The one-dimensional soft-Coulomb model of [H–He–H–H]⁺

Four electrons on a continuous line repel by w(r) = 1/√(r² + 1), in atomic units. Fixed nuclei of charges 1, 2, 1 and 1 at x = −3, −1, 1.5 and 3 attract each with v(x) = −1/√((x + 3)² + 1) − 2/√((x + 1)² + 1) − 1/√((x − 1.5)² + 1) − 1/√((x − 3)² + 1). E is the lowest singlet, and E′ the lowest triplet. Nuclear repulsion is not included.

Bounds, including those on v, orbital energies and Onsager's cost, are rounded outwards (lower ones down, upper ones up). Gaps and the percentage recovered come from the printed numbers.

Cutting the line at ±12 with Neumann conditions can only lower E, and v ≥ −0.432 outside. With one, two, three or four electrons out there, their repulsion dropped and the rest bounded as below, the energy is at least −6.055 − 0.432 = −6.487, −4.633 − 2 × 0.432 = −5.497, −2.635 − 3 × 0.432 = −3.931 or −4 × 0.432 = −1.728. So a lower bound for |x| < 12 holds on the whole line, up to −6.487.

At the nuclei, v(−3) = −1 − 2/√5 − 1/√21.25 − 1/√37 = −2.276, v(−1) = −1/√5 − 2 − 1/√7.25 − 1/√17 = −3.061, v(1.5) = −1/√21.25 − 2/√7.25 − 1 − 1/√3.25 = −2.514 and v(3) = −1/√37 − 2/√17 − 1/√3.25 − 1 = −2.204. Inside the cuts, orbitals 1 to 6 have energies of at least −2.635, −2.210, −1.863, −1.501, −1.141, −0.876. Dropping w gives E ≥ −2 × 2.635 − 2 × 2.210 = −9.690.

Onsager: w is positive definite, so the four electrons with countercharges 0.8, 1.3, 0.9 and 0.7 at −3, −1, 1.5 and 3 have energy ≥ 0, self-terms included. In place of their repulsion, v becomes −0.2/√((x + 3)² + 1) − 0.7/√((x + 1)² + 1) − 0.1/√((x − 1.5)² + 1) − 0.3/√((x − 3)² + 1), at a cost of ½(4 + 0.8² + 1.3² + 0.9² + 0.7²)w(0) + 0.63w(1.5) + 1.04w(2) + 1.17w(2.5) + 0.91w(4) + 0.72w(4.5) + 0.56w(6) ≤ 5.534. The new levels inside the cuts give E ≥ −2 × 0.666 − 2 × 0.429 − 5.534 = −7.724, recovering 72% of w's effect (about 2.74).

A preliminary trial state gives E ≤ −6.95. Bazley's inequality w ≥ P[P(w + c)⁻¹P]⁻¹P − c holds for any projection P and shift c > 0. If P keeps the orbital products with energy under the cutoff −6.95 + 6c, all others stay at or above −6.95, and a finite matrix gives the bound. Projected singly, the pairs in the orbitals (1,1,2,2), even or odd under exchange, would trade means for harmonic means:
pair | number | ⟨w⟩ | 1/⟨1/(w + 0.02)⟩ − 0.02
(1,1) even | 1 | 0.707 | 0.622
(1,2) odd | 3 | 0.480 − 0.090 ≈ 0.390 | 0.343
(1,2) even | 1 | 0.480 + 0.090 ≈ 0.570 | 0.459
(2,2) even | 1 | 0.567 | 0.420
First order is about −9.690 + 0.707 + 3 × 0.390 + 0.570 + 0.567 ≈ −6.676. The cutoff −6.83 keeps 106 singlets and gives −6.969. The best trial state's main configurations in the first eight orbitals have these uncertified weights.
orbitals | energy | in that matrix's lowest state | in the best trial state
(1,1,2,2) | −2 × 2.635 − 2 × 2.210 = −9.690 | 0.6833 | 0.6775
(1,1,2,4) | −2 × 2.635 − 2.210 − 1.501 = −8.981 | 0.1485 | 0.1496
(1,2,2,3) | −2.635 − 2 × 2.210 − 1.863 = −8.918 | 0.0959 | 0.0965
(1,1,2,3) | −2 × 2.635 − 2.210 − 1.863 = −9.343 | 0.0247 | 0.0241
(1,1,3,3) | −2 × 2.635 − 2 × 1.863 = −8.996 | 0.0157 | 0.0162
(1,1,2,6) | −2 × 2.635 − 2.210 − 0.876 = −8.356 | 0.0049 | 0.0051
(1,2,3,3) | −2.635 − 2.210 − 2 × 1.863 = −8.571 | 0.0047 | 0.0050
all others | – | 0.0223 | 0.0260

Rayleigh–Ritz with walls at ±12 gives upper bounds, and gaps are relative to w's effect, 2.74.
c | cutoff | Neumann states | lower | upper | gap | time
0.02 | −6.83 | 106 | −6.969 | −6.952 | 0.62% | 0.17 s
0.15 | −6.05 | 263 | −6.9599 | −6.9534 | 0.24% | 0.12 s
0.3 | −5.15 | 636 | −6.9569 | −6.9540 | 0.11% | 0.28 s
With fewer states, Neumann cuts at ±5 give −6.998 inside but only −7.277 outside, and walls there give −6.912. Neumann cuts at ±7 give −6.958 inside and −6.842 outside, and walls there give −6.953. Altogether −6.9569 ≤ E ≤ −6.9540.

The same method encloses the other state.
state | bound without w (inside the cuts) | main orbitals and weight | lower | upper | minus E
lowest triplet | −9.343 | (1,1,2,3), 72% | −6.7764 | −6.7732 | [0.1776, 0.1837]

Moving the four nuclei gives:
spacings | nuclear repulsion | that plus E | E′ − E
1, 1.5, 0.5 | 5.0001 | [−3.4132, −3.4081] | [0.3693, 0.3797]
1.5, 2, 1 | 3.8350 | [−3.7994, −3.7956] | [0.2762, 0.2868]
2, 2.5, 1.5 | 3.05831 | [−3.8986, −3.8956] | [0.1776, 0.1837]
2.5, 3, 2 | 2.5257 | [−3.8770, −3.8729] | [0.0967, 0.1071]
3.5, 4, 3 | 1.8606 | [−3.7559, −3.7507] | [0.0106, 0.0245]
So along this path the total has a local minimum between (1.5, 2, 1) and (2.5, 3, 2).